Ising model on the ABC-stacked kagome lattice, with J₁, J₂, J₃′ and h

The infinite ABC-stacked kagome lattice has sites (3,0,0), (1,1,0), (0,1,1), repeated with periods (2,0,1), (0,2,−1) and (−2,2,1), with metric R² = x² + xy + y² + 4z². Each site has a spin σ = ±1, and H = Σ J σᵢσⱼ − Σ h σᵢ, counting each pair once, with couplings labelled by symmetry class.

class | R² | example | pairs per site
1 | 3 | (3,0,0) to (1,1,0) | 2
2 | 5 | (1,1,0) to (0,1,1) | 2
3′ | 8 | (0,3,0) to (0,1,1) | 1

Bound the ground-state energy per site, E₀, for (J₁, J₂, J₃′, h) = (8, −3, −2, 1), (6, 4, 1, 1), (3, 1, 1, 15) and (4, −1, 2, 1).

With spatial averages M = ⟨σ⟩ and C = ⟨σᵢσⱼ⟩, the energy per site is E = 2J₁C₁ + 2J₂C₂ + J₃′C₃′ − hM. An inequality that holds in every state of a small cluster can be averaged over all the cluster's symmetry images. That makes it a linear constraint on these moments in any configuration, periodic or not. Below, a, b, c, … are the values on a cluster's sites, in order, and brackets give the classes of their pairs. Each step adds a constraint that the last optimum violates, and minimizes E again. The steps were picked from a wider search, with the final certificate known.

For (8, −3, −2, 1), E = −M + 16C₁ − 6C₂ − 2C₃′. Term by term, E ≥ −25 at the moments (M, C₁, C₂, C₃′) = (1, −1, 1, 1).
On the pair a (3,0,0), b (1,1,0) [in class 1], L₁ = ⟨(1−a)(1−b)⟩ = 1 − 2M + C₁ ≥ 0. It was −2 at the last optimum; now linear programming gives E ≥ −24 at (0, −1, 1, 1).
On the equilateral triangle a (2,−1,0), b (3,0,0), c (1,1,0) [all pairs in class 1], ⟨(a+b+c)²⟩ = 3 + 6C₁ ≥ 1, as the sum is odd, so L₂ = 1 + 3C₁ ≥ 0. It was −2; now E ≥ −41/3 at (1/3, −1/3, 1, 1).
On (1,1,0), (0,1,1), (1,2,1) [bc in class 1; ab, ac in 2], (b+c−a)² ≥ 1 gives L₃ = 1 + C₁ − 2C₂ ≥ 0. It was −4/3; now E ≥ −29/3 at (1/3, −1/3, 1/3, 1).
On (1,1,0), (0,3,0), (0,1,1) [ab in 1; ac in 2; bc in 3′], (a+b−c)² ≥ 1 gives L₄ = 1 + C₁ − C₂ − C₃′ ≥ 0. It was −2/3; now E ≥ −25/3 at (1/3, −1/3, 1/3, 1/3).
On the tetrahedron a (1,1,0), b (−1,2,0), c (0,3,0), d (0,1,1) [ab, ac, bc in 1; ad, bd in 2; cd in 3′], ⟨(a+b+c−d−1)²⟩ = 5 − 4M + 6C₁ − 4C₂ − 2C₃′ ≥ 1, so L₅ = 2 − 2M + 3C₁ − 2C₂ − C₃′ ≥ 0. It was −2/3; now E ≥ −8 at (0, −1/3, 1/3, 1/3).
On a (1,1,0), b (−1,2,0), c (0,3,0), d (0,1,1), e (1,2,1) [ab, ac, bc, de in 1; ad, ae, bd, ce in 2; be, cd in 3′], ⟨(a+b+c−d−e)²⟩ = 5 + 8C₁ − 8C₂ − 4C₃′ ≥ 1, so L₆ = 1 + 2C₁ − 2C₂ − C₃′ ≥ 0. It was −2/3; now E ≥ −7 at (1/3, −1/3, 1/3, −1/3).
The certificate is E + 7 = (1/2)L₁ + (7/2)L₂ + L₃ + 2L₆, in which no term is negative. From above, a search of periodic cells suggests σ = −1 only at (1,1,0), (1,2,1), with periods (2,2,0), (−2,4,0), (0,2,2) (6-site cell). Per cell 8 of 12, 4 of 12 and 4 of 6 pairs are antiparallel, which matches the optimum, so E₀ = −7.
Relative to the ordering energy (a uniformly random configuration’s energy minus this one’s), 7, the gap went 257%, 243%, 95%, 38%, 19%, 14%, 0, and dropping one constraint reopens it to 100% (L₂), 9.5% (L₃) or 14% (L₆). Dropping just L₁ costs nothing. For general couplings the multipliers are h/2 on L₁, (4J₁ + 2J₂ + 2J₃′ − h)/6 on L₂, J₃′ − J₂ on L₃ and −J₃′ on L₆. Varying h alone, the proof holds for 0 ≤ h ≤ 22. Above 22 the structure is beaten by σ = +1 everywhere, with moments (1, 1, 1, 1).

For (6, 4, 1, 1), E = −M + 12C₁ + 8C₂ + C₃′. With L₁ to L₆, E ≥ −40/3 at (1/3, −1/3, −1, −1).
On the sites of L₃, (a+b+c)² ≥ 1 gives L₇ = 1 + C₁ + 2C₂ ≥ 0. It was −4/3; now E ≥ −8 at (1/3, −1/3, −1/3, −1).
On the sites of L₄, (a+b+c)² ≥ 1 gives L₈ = 1 + C₁ + C₂ + C₃′ ≥ 0. It was −2/3; now E ≥ −22/3 at (1/3, −1/3, −1/3, −1/3).
On the sites of L₅, ⟨(a+b+c+d−1)²⟩ = 5 − 8M + 6C₁ + 4C₂ + 2C₃′ ≥ 1, so L₉ = 2 − 4M + 3C₁ + 2C₂ + C₃′ ≥ 0. It was −4/3; now E ≥ −7 at (0, −1/3, −1/3, −1/3).
On the sites of L₆, ⟨(a+b+c+d+e)²⟩ = 5 + 8C₁ + 8C₂ + 4C₃′ ≥ 1, so L₁₀ = 1 + 2C₁ + 2C₂ + C₃′ ≥ 0. It was −2/3; now E ≥ −13/2 at (1/6, −1/3, −1/3, 1/3).
On the octahedron a (1,1,0), b (−1,2,0), c (0,3,0), d (0,1,1), e (1,2,1), f (−1,3,1) [ab, ac, bc, de, df, ef in 1; ad, ae, bd, bf, ce, cf in 2; af, be, cd in 3′], ⟨(a+b+c+d+e+f−1)²⟩ = 7 − 12M + 12C₁ + 12C₂ + 6C₃′ ≥ 1, so L₁₁ = 1 − 2M + 2C₁ + 2C₂ + C₃′ ≥ 0. It was −1/3; now E ≥ −19/3 at (0, −1/3, −1/3, 1/3).
The certificate is E + 19/3 = (7/3)L₂ + 3L₇ + (1/2)L₁₀ + (1/2)L₁₁. Take σ = −1 only at (1,1,0), (1,2,1), (1,0,2), with periods (2,2,0), (−2,4,0), (0,2,2) (6-site cell). Per cell 8 of 12, 8 of 12 and 2 of 6 pairs are antiparallel, which matches the optimum, so E₀ = −19/3.
Relative to the ordering energy, 19/3, the gap went 111%, 26%, 16%, 11%, 2.6%, 0, and dropping one constraint reopens it to 18% (L₂), 32% (L₇), 5.3% (L₁₀) or 2.6% (L₁₁). The simpler choice of σ = −1 only where y ≡ 0 mod 2 (3-site cell) has moments (1/3, −1/3, −1/3, 1), so the certificate's nonzero term is L₁₀ = 2/3, and it lies (1/2)·(2/3) = 1/3 above the lower bound.

For (3, 1, 1, 15), E = −15M + 6C₁ + 2C₂ + C₃′. With L₁ to L₁₁, E ≥ −10 at (1, 1, −1, 1).
On (1,1,0), (0,1,1) [in class 2], L₁₂ = ⟨(1−a)(1−b)⟩ = 1 − 2M + C₂ ≥ 0. It was −2; now E ≥ −25/3 at (2/3, 1/3, 1/3, −1).
On (0,3,0), (0,1,1) [in class 3′], L₁₃ = ⟨(1−a)(1−b)⟩ = 1 − 2M + C₃′ ≥ 0. It was −4/3; now E ≥ −15/2 at (1/2, 0, 0, 0).
On the sites of L₆, ⟨(a+b+c+d+e−2)²⟩ = 9 − 20M + 8C₁ + 8C₂ + 4C₃′ ≥ 1, so L₁₄ = 2 − 5M + 2C₁ + 2C₂ + C₃′ ≥ 0. It was −1/2; now E ≥ −36/5 at (3/5, 1/5, 1/5, 1/5).
On the sites of L₁₁, ⟨(a+b+c+d+e+f−3)²⟩ = 15 − 36M + 12C₁ + 12C₂ + 6C₃′ ≥ 1, so L₁₅ = 7 − 18M + 6C₁ + 6C₂ + 3C₃′ ≥ 0. It was −4/5; now E ≥ −7 at (2/3, 1/3, 1/3, 1/3).
The certificate is E + 7 = (9/2)L₁ + (1/2)L₁₂ + (1/4)L₁₃ + (1/4)L₁₅. Take σ = −1 only at (1,0,2), with periods (2,2,0), (−2,4,0), (0,2,2) (6-site cell). Per cell 4 of 12, 4 of 12 and 2 of 6 pairs are antiparallel, which matches the optimum, so E₀ = −7.
Relative to the ordering energy, 7, the gap went 43%, 19%, 7.1%, 2.9%, 0, and dropping one constraint reopens it to 11% (L₁), 4.8% (L₁₂), 4.8% (L₁₃) or 2.9% (L₁₅). As M = 2/3 − (1/2)L₁ − (1/2)L₁₂ − (1/4)L₁₃ + (1/12)L₁₅, any configuration within ε of E₀ has 2/3 − ε ≤ M ≤ 2/3 + (1/3)ε.

For (4, −1, 2, 1), E = −M + 8C₁ − 2C₂ + 2C₃′. With L₁ to L₁₅, E ≥ −16/3 at (0, −1/3, 1/3, −1).
The certificate is E + 16/3 = (7/3)L₂ + L₃ + (1/2)L₁₃ + (3/2)(1 + C₃′). Take σ = −1 only where x + z ≡ 0 mod 2 (6-site cell). Per cell 8 of 12, 4 of 12 and 6 of 6 pairs are antiparallel, which matches the optimum, so E₀ = −16/3.
Relative to the ordering energy, 16/3, dropping one constraint reopens the gap to 3.1% (L₂) or 13% (L₃). Dropping just L₁₃ costs nothing. For general couplings the multipliers are (2J₁ + J₂)/3 on L₂, −J₂ on L₃, h/2 on L₁₃ and (2J₃′ − h)/2 on (1 + C₃′). Varying h alone, the proof holds for 0 ≤ h ≤ 4. Above 4 the structure is beaten by σ = −1 only at (1,1,0), (1,2,1), with periods (2,2,0), (−2,4,0), (0,2,2) (6-site cell), with moments (1/3, −1/3, 1/3, −1/3).

The searches whose results were kept took 0.7 s.